Counting the levels of the Cornell potential for charmonium

In the continuum in three dimensions, H = −0.625∇² + V(r), in GeV and GeV⁻¹, for two quarks of mass 1.6, with V(r) = −0.6/r + 0.2r. For E = 2.5, 2 and 1.5, limit the number N(ℓ) of levels below E with angular momentum ℓ, and the total Σ(2ℓ + 1)N(ℓ).

Limits and their constants are rounded outwards to the digits shown (lower ones down, upper ones up), before being turned into whole counts. The tables' limits and the percentages come from the printed numbers.

In t = ln r, N(ℓ) counts the levels of −d²/dt² − q below −λ², where λ = ℓ + ½ and q = r²(E − V)/0.625. At E = 2.5, q = 0.96r + 4r² − 0.32r³, which peaks at r ≈ 8.5 and vanishes at 12.7. As q ≤ 100.65 ≤ 10.5², only ℓ ≤ 9 can count (Hardy). Each nodal interval needs its own share of ∫q₊^p dt, where q₊ = max(q, 0) (Bargmann for p = 1, otherwise Glaser–Martin–Grosse–Thirring):
∫q₊ dt ≈ 116.2804, times 1/2, gives N ≤ 58.15/λ
∫q₊² dt ≈ 7833.3, times 3/16, gives N ≤ 1469/λ³
∫q₊⁴ dt ≈ 5.4641×10⁷, times 945/8192, gives N ≤ 6304000/λ⁷
∫√q₊ dt ≈ 18.514, times 2/π, gives N ≤ 11.79, as V is monotonic (Calogero–Cohn)
Solvable wells in t, with y ∝ r^b, give both limits. Morse's c + A(2y − y²) has ⌈(√A − √(λ² − c))/|b| − ½⌉ levels. A negative count means none. Interval arithmetic proves:
(a) Aimed at ℓ = 0, y = (r/8.5)² allows q ≥ 100(2y − y²), so N ≥ ⌈4.500 − λ/2⌉.
(b) Aimed at ℓ = 0, y = (r/8.5)^(3/2) allows q ≤ 0.01 + 110(2y − y²), so N ≤ ⌈6.493 − 2√(λ² − 0.01)/3⌉.
The table has the three integral limits that depend on λ, which are to be rounded down, and the lettered ones, which are to be rounded up. Then come the range that all the limits prove, Calogero and Cohn's included, and the true N from a validated node count.
ℓ | p=1 | p=2 | p=4 | (a) | (b) | proved | N
0 | 116.3 | 11800 | 807000000 | 4.25 | 6.17 | 5–7 | 5
1 | 38.8 | 436 | 369000 | 3.75 | 5.50 | 4–6 | 5
2 | 23.3 | 94.1 | 10400 | 3.25 | 4.83 | 4–5 | 4
3 | 16.7 | 34.3 | 980 | 2.75 | 4.17 | 3–5 | 4
4 | 12.93 | 16.2 | 169 | 2.25 | 3.50 | 3–4 | 3
5 | 10.6 | 8.83 | 41.5 | 1.75 | 2.83 | 2–3 | 3
6 | 8.95 | 5.35 | 12.9 | 1.25 | 2.17 | 2–3 | 2
7 | 7.76 | 3.49 | 4.73 | 0.75 | 1.50 | 1–2 | 1
8 | 6.85 | 2.40 | 1.97 | 0.25 | 0.83 | 1 | 1
9 | 6.13 | 1.72 | 0.91 | −0.25 | 0.17 | 0 | 0
The total, 186, is bracketed by 5 + 12 + 20 + 21 + 27 + 22 + 26 + 15 + 17 = 165 and 7 + 18 + 25 + 35 + 36 + 33 + 39 + 30 + 17 = 240. For ℓ ≤ 9, Bargmann alone allows 1100, and all the integrals 490. Numerically, as λ rises from ½, N drops at λ ≈ 2.21, 3.97, 5.72, 7.46 and 9.18. These have Σλ ≈ 28.54 and Σλ³ ≈ 1449, which are 49% and 99% of their Lieb–Thirring limits, 58.15 and 1469.

At E = 2, q = 0.32r(3 + 10r − r²), which peaks at r ≈ 6.8 and vanishes at 10.3. As q ≤ 53.88 ≤ 7.5², only ℓ ≤ 6 can count. The integrals are about 63.075, 2265.7, 4522900 and 13.869, so N ≤ 31.54/λ, 424.9/λ³, 521800/λ⁷ and 8.83.
(a) Aimed at ℓ = 0, y = (r/6.8)² allows q ≥ −0.13 + 54(2y − y²), so N ≥ ⌈3.174 − √(λ² + 0.13)/2⌉.
(b) Aimed at ℓ = 0, y = (r/6.8)^(3/2) allows q ≤ 0.01 + 54(2y − y²), so N ≤ ⌈4.399 − 2√(λ² − 0.01)/3⌉.
ℓ | p=1 | p=2 | p=4 | (a) | (b) | proved | N
0 | 63.1 | 3400 | 66800000 | 2.86 | 4.08 | 3–5 | 4
1 | 21.1 | 126 | 30600 | 2.40 | 3.41 | 3–4 | 3
2 | 12.7 | 27.2 | 855 | 1.91 | 2.74 | 2–3 | 3
3 | 9.02 | 9.92 | 81.2 | 1.41 | 2.07 | 2–3 | 2
4 | 7.01 | 4.67 | 13.97 | 0.91 | 1.40 | 1–2 | 2
5 | 5.74 | 2.56 | 3.43 | 0.41 | 0.74 | 1 | 1
6 | 4.86 | 1.55 | 1.07 | −0.09 | 0.07 | 0–1 | 0
The total, 71, is bracketed by 3 + 9 + 10 + 14 + 9 + 11 = 56 and 5 + 12 + 15 + 21 + 18 + 11 + 13 = 95.

At E = 1.5, q = 0.16r(6 + 15r − 2r²), which peaks at r ≈ 5.2 and vanishes at 7.88. As q ≤ 24.9 ≤ 5.5², only ℓ ≤ 4 can count. The integrals are about 29.886, 492.58, 209390 and 9.8063, so N ≤ 14.95/λ, 92.36/λ³, 24160/λ⁷ and 6.25.
(a) Aimed at ℓ = 0, y = (r/5.2)² allows q ≥ −0.11 + 25(2y − y²), so N ≥ ⌈2.000 − √(λ² + 0.11)/2⌉.
(b) Aimed at ℓ = 0, y = (r/5.2)^(3/2) allows q ≤ 0.01 + 25(2y − y²), so N ≤ ⌈17/6 − 2√(λ² − 0.01)/3⌉.
ℓ | p=1 | p=2 | p=4 | (a) | (b) | proved | N
0 | 29.9 | 739 | 3100000 | 1.70 | 2.51 | 2–3 | 3
1 | 9.97 | 27.4 | 1420 | 1.23 | 1.84 | 2 | 2
2 | 5.98 | 5.92 | 39.6 | 0.73 | 1.17 | 1–2 | 1
3 | 4.28 | 2.16 | 3.76 | 0.24 | 0.51 | 1 | 1
4 | 3.33 | 1.02 | 0.65 | −0.26 | −0.16 | 0 | 0
The total, 21, is bracketed by 2 + 6 + 5 + 7 = 20 and 3 + 6 + 10 + 7 = 26.